Ground-state bootstrap of two coupled Kerr oscillators with two-photon driving

Bosonic modes a and b have, with no cut-off on the number of quanta,
  H = a†²a² − 4a†a + 0.5(a†² + a²) + b†²b² + 2b†b − 0.5(a†²b² + b†²a²).
Bound its lowest eigenvalue E₀ on both sides.

Bounds, including derived ones, are rounded outwards (lower ones down, upper ones up). Widths and growth factors come from the printed numbers.

Means are taken in a ground state, averaged over b → −b, a → −a and complex conjugation, so they are real. The equations of motion are
  [a, H] = 2a†a² − a†b² + a† − 4a
  [b, H] = −b†a² + 2b†b² + 2b
Stationarity, ⟨[O, H]⟩ = 0, gives
  O = a²: 4⟨a†a³⟩ − 2⟨a†ab²⟩ − 6⟨a²⟩ + 2⟨a†a⟩ − ⟨b²⟩ + 1 = 0
  O = b²: −2⟨b†a²b⟩ + 4⟨b†b³⟩ − ⟨a²⟩ + 6⟨b²⟩ = 0
  O = b†²a²: 4⟨a†b†²a³⟩ + 2⟨a†²b†a²b⟩ − 4⟨b†³a²b⟩ − 2⟨a†b†²ab²⟩ + ⟨a†²a²⟩ − 12⟨b†²a²⟩ + 2⟨a†ab²⟩ − ⟨b†²b²⟩ + ⟨b²⟩ = 0
No operator lowers the ground energy, so ⟨O†[H, O]⟩ ≥ 0:
  O = a: −2⟨a†²a²⟩ + ⟨b†²a²⟩ − ⟨a²⟩ + 4⟨a†a⟩ ≥ 0
  O = a†: 2⟨a†²a²⟩ − ⟨b†²a²⟩ + ⟨a²⟩ − 4 ≥ 0
  O = b: ⟨b†²a²⟩ − 2⟨b†²b²⟩ − 2⟨b†b⟩ ≥ 0
  O = b†: −⟨b†²a²⟩ + 2⟨b†²b²⟩ + 6⟨b†b⟩ + 2 ≥ 0
  O = a†a: 2⟨b†²a²⟩ − 2⟨a²⟩ ≥ 0
  O = a†b: ⟨a†b†²a³⟩ + 2⟨a†²b†a²b⟩ − ⟨b†³a²b⟩ − 2⟨a†b†²ab²⟩ + ⟨b†a²b⟩ + ⟨b†²a²⟩ − 2⟨a†b†ab⟩ − 2⟨b†²b²⟩ − 6⟨b†b⟩ ≥ 0

For a short certificate, H equals −8.45 + Σ v†Gv, where the positive pivots of G's Gaussian elimination show that it is a sum of squares:
  v = (b², a², a†a, b†², a†², 1), G = [0.9683, −0.479, 0.144, 0, −0.0092, −0.995; −0.479, 0.2419, −0.107, 0.0092, 0, 0.614; 0.144, −0.107, 0.741, −0.144, 0.107, −2.4047; 0, 0.0092, −0.144, 0.0317, −0.021, 0.457; −0.0092, 0, 0.107, −0.021, 0.0171, −0.328; −0.995, 0.614, −2.4047, 0.457, −0.328, 8.1764], pivots ≈ 0.97, 0.0049, 0.46, 0.0016, 4.6×10⁻⁴, 0.047
    v†Gv = a†²a² − 0.5(a†²b² + b†²a²) + b†²b² + 0.5(a†² + a²) − 4a†a − 0.538(b†² + b²) + 0.1268b†b + 8.274
  v = (b, b†), G = [1.6972, 0.538; 0.538, 0.176], pivots ≈ 1.7, 0.0055
    v†Gv = 0.538(b†² + b²) + 1.8732b†b + 0.176
So E₀ ≥ −8.45.

By themselves, squares O†O with O above degree 2 add nothing, since their leading terms can't cancel. They count in the rows that impose both ⟨O†O⟩ ≥ 0 and ⟨O†[H, O]⟩ ≥ 0. The table has the least and greatest ⟨H⟩ that the constraints allow, for all O up to a degree, from exactly checked semidefinite duals. The width between them is relative to 1.41, the best upper bound's gain over the best coherent state, whose energy is about −6.333.

constraints | free moments | lower | upper | width | seconds
squares only | 15 | −8.18 | none | — | 0.04
both, degree 2 | 23 | −8.11 | −2.13 | 4.2 | 0.09
both, degree 3 | 47 | −7.89 | −6.72 | 0.83 | 0.2
both, degree 4 | 82 | −7.7438 | −7.56 | 0.13 | 1
both, degree 5 | 130 | −7.74136333 | −7.74077 | 4.2×10⁻⁴ | 9

A trial state with 30 oscillator states a mode gives E₀ ≤ −7.74136332. With constraints left out at degree 4, each bound's distance from the opposite end of the best interval, [−7.74136333, −7.74136332], grows by the factor in brackets:

restriction | lower | upper
O above degree 2 only annihilates | −7.94 (×82) | −3.20 (×25)
O above degree 2 has at most one creation operator | −7.804 (×26) | −5.91 (×10)
no O above degree 2 mixes modes | −7.835 (×38) | −5.97 (×9.8)
⟨O†[H, O]⟩ ≥ 0 only to degree 3, stationarity kept | −7.7438 (×1.0) | −7.55 (×1.1)
⟨O†O⟩ only to degree 3 | −7.826 (×35) | −7.34 (×2.2)

With ⟨H⟩ at most the trial state's energy, the constraints bound other means, beside uncertified values.

mean of | certified at degree 4 | an optimum with squares only
a†a | [3.011, 3.088] | 3.11
b†b | [0.1857, 0.1905] | 0.23
a†²a² | [7.19, 7.53] | 7.34
a†² + a² | [−4.604, −4.567] | −4.49
a†b†ab | [0.4563, 0.4654] | 0.69

The best coherent state, rounded to a = 1.6i and b = 0.6i, gives E₀ ≤ −6.318. On the Fock states |1, 0⟩, |1, 2⟩, |3, 0⟩, |3, 2⟩, |5, 0⟩,
  H = [−4, 0, 0.5√6, 0, 0; 0, 2, −√3, 0.5√6, 0; 0.5√6, −√3, −6, 0, √5; 0, 0.5√6, 0, 0, −√10; 0, 0, √5, −√10, 0],
and the vector (−0.34, 0.2, 1, −0.19, −0.37) gives E₀ ≤ −7.60. The ratio ⟨a†²a²⟩/⟨a†a⟩² is in [0.754, 0.831], so the number distribution is narrower than Poisson's. The covariance of a†a and b†b is negative, in [−0.132, −0.093].